A donor in a parabolic wire

The confinement has ω_x = 0.1 and ω_y = 0.25. In effective atomic units and without spin, H = ½p² + 0.005x² + 0.03125y² − 1/r. Enclose E, the second level with even parity under x → −x, even parity under y → −y and odd parity under z → −z, in the 3D continuum.

Bounds, including intermediate ones, are rounded outwards (lower ones down, upper ones up). Gaps and percentages come from the printed numbers.

Expanded, H = H₀ − 1/r with H₀ = ½p² + 0.005x² + 0.03125y². Its normal modes have Ω = 0.1 along x; Ω = 0.25 along y, and motion along z is free. So its spectrum in the sector starts at E₀ = 0.175.

Dropping the harmonic terms leaves the Coulomb level n = 3, so E ≥ −1/18. Giving 0.31p² to the attraction puts its level n = 3 at −(1/18)/0.62. Then H₀ − 0.31p² starts at 0.175·√0.38 ≥ 0.10787. Together, E ≥ 0.01826.

To prove E ≥ ε, show that H − ε has at most one negative eigenvalue. For a share t of the kinetic energy, write H − ε = [t(p² + λ²)/2 − 1/r] + W. The bracket is diagonal in the Sturmians, which are Coulomb functions with the common exponent λ and ⟨1/r⟩ = 1. Its entries are tλn − 1, with n = radial nodes + ℓ + 1, so only the first few are negative. If W ≥ 0, then W ≥ WP(PWP)⁻¹PW for any projector P (Aronszajn), and with P on a few Sturmians that leaves a finite matrix. For one function φ, with w = ⟨s, Wφ⟩ on each Sturmian s, the determinant changes sign, so that one negative eigenvalue is lifted, if ⟨φ, Wφ⟩ + Σw²/(tλn − 1) < 0. Sturmians left out of a table have w = 0.

Take t = 0.63, λ = 0.5 and ε = 0.027. Then H₀ − 0.315p² starts at 0.175·√0.37 ≥ 0.10644. That is at least ε + tλ²/2 = 0.10575, so W ≥ 0. For the single Sturmian φ with nℓ, abs(m) = 3p, 0,
  Wφ = [0.555/r − 0.152 + 0.005x² + 0.03125y²]φ.
The table has each operator's element between s and φ at λ = 1. By scaling, w is their sum with the weights −0.152/0.5 = −0.304, 0.005/0.5³ = 0.04 and 0.03125/0.5³ = 0.25, plus 0.555 for s = φ.
s (nℓ, abs(m)) | overlap | x² | y² | w | tλn − 1 | w²/(tλn − 1)
2p, 0 | −1 | −9/2 | −9/2 | −1.001 | −0.37 | −2.708
3p, 0 | 3 | 12 | 12 | 3.123 | −0.055 | −177.3
4p, 0 | −√10/2 | −9√10/2 | −9√10/2 | −3.646 | 0.26 | 51.13
4f, 2 | 0 | −5√6 | 5√6 | 2.572 | 0.26 | 25.44
4f, 0 | 0 | 3√10 | 3√10 | 2.751 | 0.26 | 29.11
5p, 0 | 0 | 18√5/5 | 18√5/5 | 2.334 | 0.575 | 9.474
5f, 2 | 0 | 7√3 | −7√3 | −2.546 | 0.575 | 11.27
5f, 0 | 0 | −21√5/5 | −21√5/5 | −2.724 | 0.575 | 12.90
6p, 0 | 0 | −3√35/10 | −3√35/10 | −0.5147 | 0.89 | 0.2977
6f, 2 | 0 | −3√6/2 | 3√6/2 | 0.7716 | 0.89 | 0.6690
6f, 0 | 0 | 9√10/10 | 9√10/10 | 0.8254 | 0.89 | 0.7655
The last column and ⟨φ, Wφ⟩ = 3.123 add up to −36 < 0. That lifts one of the two negative eigenvalues, so E ≥ 0.027.

Now P takes all Sturmians with n ≤ N. The upper bound is Rayleigh–Ritz's in the same shells, with its own λ, and both are checked in interval arithmetic.
N | functions | λ | t | lower | upper | gap/binding | seconds, given λ
3 | 2 | 0.75 | 0.34 | 0.046 | 0.34 | 3.7 | 0.02
4 | 5 | 0.6 | 0.4 | 0.062 | 0.20 | 1.7 | 0.03
6 | 14 | 0.8 | 0.24 | 0.075 | 0.132 | 0.72 | 0.02
8 | 30 | 0.8 | 0.22 | 0.084 | 0.112 | 0.35 | 0.04
11 | 70 | 0.8 | 0.206 | 0.0893 | 0.1023 | 0.16 | 0.08
15 | 168 | 1 | 0.137 | 0.0933 | 0.0972 | 0.049 | 0.3
21 | 440 | 1.2 | 0.098 | 0.09552 | 0.09605 | 0.0067 | 0.9
The binding energy obeys 0.07895 ≤ E₀ − E ≤ 0.07948, and relative gaps use its lower end. The earlier lower bounds fall short of the best upper one by 192% (free atom), 98.5% (shared kinetic energy) and 87% (one-function projection).

Keeping only the lowest angular momenta, at N = 15 and the same λ, with t searched afresh:
max ℓ | its weight in ψ at N = 21 (uncertified) | lower | upper
1 | 0.4188 | 0.020 | 0.29
3 | 0.3362 | 0.068 | 0.170
5 | 0.1550 | 0.082 | 0.127
7 | 0.0585 | 0.086 | 0.110
9 | 0.0208 | 0.0890 | 0.1021

The best Ritz function's moments (uncertified) are ⟨1/r⟩ ≈ 0.141, ⟨x²⟩ ≈ 4.57, ⟨y²⟩ ≈ 1.93 and ⟨z²⟩ ≈ 94.4.

Other levels, bounded the same way:
sector | level | lower | upper | level − E ≥ | ≤
even in x, even in y, even in z | 1 | −0.468365 | −0.468360 | −0.564415 | −0.563880
odd in x, even in y, even in z | 1 | 0.003033 | 0.003039 | −0.093017 | −0.092481
odd in x, even in y, odd in z | 1 | 0.135243 | 0.135250 | 0.039193 | 0.039730
even in x, even in y, odd in z | 1 | −0.028699 | −0.028697 | −0.124749 | −0.124217

Varying a factor on the confining frequencies:
factor | E₀ | binding at least | at most
0.3 | 0.0525 | 0.069959 | 0.069961
0.7 | 0.1225 | 0.07596 | 0.07618
1 | 0.175 | 0.07895 | 0.07948
1.4 | 0.245 | 0.0812 | 0.0847